Bottom of the lowest band, from local energies, in a tetragonal lattice with space group P4

A particle in the infinite continuum has H = −∇² + V, where

V = 3 C₁ + 1.5 C₂ + C₃
C₁ = cos z
C₂ = cos x sin z + cos y sin z
C₃ = cos(2x + y) + cos(x − 2y)

The coordinates are the phases bᵢ·r of the cell's reciprocal basis, so ∇² = ∂x² + ∂y² + 1.5∂z², with energies in units of ħ²b₁²/2m. Reciprocal vectors G = (h, j, l) have integer entries, and |G|² = h² + j² + 1.5l². Bound the least energy E₀, which is measured from V's mean.

Bounds are rounded outwards (lower ones down, upper ones up). Percentages come from the printed numbers.

Term by term V ≥ −(3×1 + 1.5×2 + 1×2) = −8, and subdividing the cell proves V ≥ v = −6.25. To improve on E₀ ≥ −6.25, write H = (∇ + ∇S)†·(∇ + ∇S) + ε, with S real and periodic. Here ε = V + ∇²S − |∇S|² is the local energy of exp(−S). The first term is nonnegative and annihilates exp(−S), so min ε ≤ E₀ ≤ max ε (Barta).

Build S from C₁, C₂ and C₃. Each symmetrized wave C below has −∇²C = tC, so its coefficient in ∇Cᵢ·∇Cⱼ is that in CᵢCⱼ times (tᵢ + tⱼ − t)/2.

wave | t | size at most
C₁ | 1.5 | 1
C₂ | 2.5 | 2
C₃ | 5 | 2
C₄ = cos x cos y | 2 | 1
C₅ = cos x cos y sin z | 3.5 | 1
C₆ = cos 2x + cos 2y | 4 | 2
C₇ = cos 2x sin z + cos 2y sin z | 5.5 | 2
C₈ = cos 2z | 6 | 1
C₉ = cos(2x + y) cos z + cos(x − 2y) cos z | 6.5 | 2
C₁₀ = cos x sin 2z + cos y sin 2z | 7 | 2
C₁₁ = cos x cos y cos 2z | 8 | 1
C₁₂ = cos 2x cos 2y sin z | 9.5 | 1
C₁₃ = cos(3x − y) + cos(x + 3y) | 10 | 2
C₁₄ = cos 2x cos 2z + cos 2y cos 2z | 10 | 2
C₁₅ = cos(3x + y) sin z + cos(x − 3y) sin z | 11.5 | 2
C₁₆ = cos(4x + 2y) + cos(2x − 4y) | 20 | 2

C₁² = 1/2 + (1/2) C₈, so |∇C₁|² = 3/4 − (3/4) C₈
C₁C₂ = (1/2) C₁₀, so ∇C₁·∇C₂ = −(3/4) C₁₀
C₁C₃ = C₉, so ∇C₁·∇C₃ = 0
C₂² = 1/2 + C₄ + (1/4) C₆ − (1/2) C₈ − C₁₁ − (1/4) C₁₄, so |∇C₂|² = 5/4 + (3/2) C₄ + (1/8) C₆ + (1/4) C₈ + (3/2) C₁₁ + (5/8) C₁₄
C₂C₃ = C₅ + (1/2) C₇ + C₁₂ + (1/2) C₁₅, so ∇C₂·∇C₃ = 2 C₅ + (1/2) C₇ − C₁₂ − C₁₅
C₃² = 1 + C₁₃ + (1/2) C₁₆, so |∇C₃|² = 5 − (5/2) C₁₆

For S = s₁C₁ + s₂C₂ + s₃C₃, ε has mean −0.75 s₁² − 1.25 s₂² − 5 s₃², and its terms include C₁ times 3 − 1.5 s₁, C₂ times 1.5 − 2.5 s₂ and C₃ times 1 − 5 s₃.

The coefficients 2, 0.6 and 0.2 would make ∇²S cancel V. Tuned for a term-by-term estimate, S = 0.36 C₁ + 0.14 C₂ + 0.2 C₃ gives
ε = −0.3217 + 2.46 C₁ + 1.15 C₂ − 0.0294 C₄ − 0.112 C₅ − 0.00245 C₆ − 0.028 C₇ + 0.0923 C₈ + 0.0756 C₁₀ − 0.0294 C₁₁ + 0.056 C₁₂ − 0.01225 C₁₄ + 0.056 C₁₅ + 0.1 C₁₆.
The waves add up to at most 5.628 in size, so E₀ ≥ −5.95.

Tuned for the true minimum, S = 0.75 C₁ + 0.33 C₂ + 0.18 C₃ gives
ε = −0.72 + 1.875 C₁ + 0.675 C₂ + 0.1 C₃ − 0.16335 C₄ − 0.2376 C₅ − 0.0136125 C₆ − 0.0594 C₇ + 0.39465 C₈ + 0.37125 C₁₀ − 0.16335 C₁₁ + 0.1188 C₁₂ − 0.0680625 C₁₄ + 0.1188 C₁₅ + 0.081 C₁₆.
At (π, π, π), ε ≈ −2.73, and subdivision proves −2.77 ≤ ε ≤ 2.6 everywhere.

Since min ε is concave in S, it can be maximized numerically, and then proved by subdivision. The listed waves join S in order of their terms' sizes in the last ε above. The shortfall is measured from the upper end of −2.062 ≤ E₀ ≤ −2.061, which Ritz's method and a Schur complement give in 433 fully symmetric functions (the ground state is positive, so it has that symmetry).

waves in S | rounded coefficients of C₁, C₂, C₃ | E₀ ≥ | relative shortfall | time
C₁, C₂ and C₃ | 0.76, 0.34, 0.18 | −2.76 | 34% | 87 ms
+ C₈, C₁₀ | 1.0, 0.41, 0.17 | −2.65 | 29% | 0.2 s
+ C₄, C₅, C₁₅ | 1.00, 0.39, 0.17 | −2.47 | 20% | 0.4 s
+ C₆, C₇, C₉, C₁₁, C₁₂, C₁₃, C₁₄, C₁₆ | 1.0, 0.43, 0.18 | −2.31 | 12% | 2.0 s
+ 16 more from the previous row's ε | 1.1, 0.46, 0.18 | −2.22 | 7.7% | 0.9 s

The dual of the first row minimizes the energy over densities subject only to the uncertainty relation ⟨−∇²⟩ ≥ (9/16) ⟨C₁⟩²/⟨3/4 − (3/4) C₈⟩ and those for other mixtures of C₁, C₂ and C₃. These means are uncertified:

mean of | relaxed density | ground state
C₁ | −0.62 | −0.67
C₂ | −0.77 | −0.43
C₃ | −0.75 | −0.45
−∇² | 1.0 | 1.1

Second-order perturbation theory gives −3²×(1/2)/1.5 − 1.5²×(1/2)/2.5 − 1²×1/5 ≈ −3.650, which is provably too low, by about 77% of |E₀|.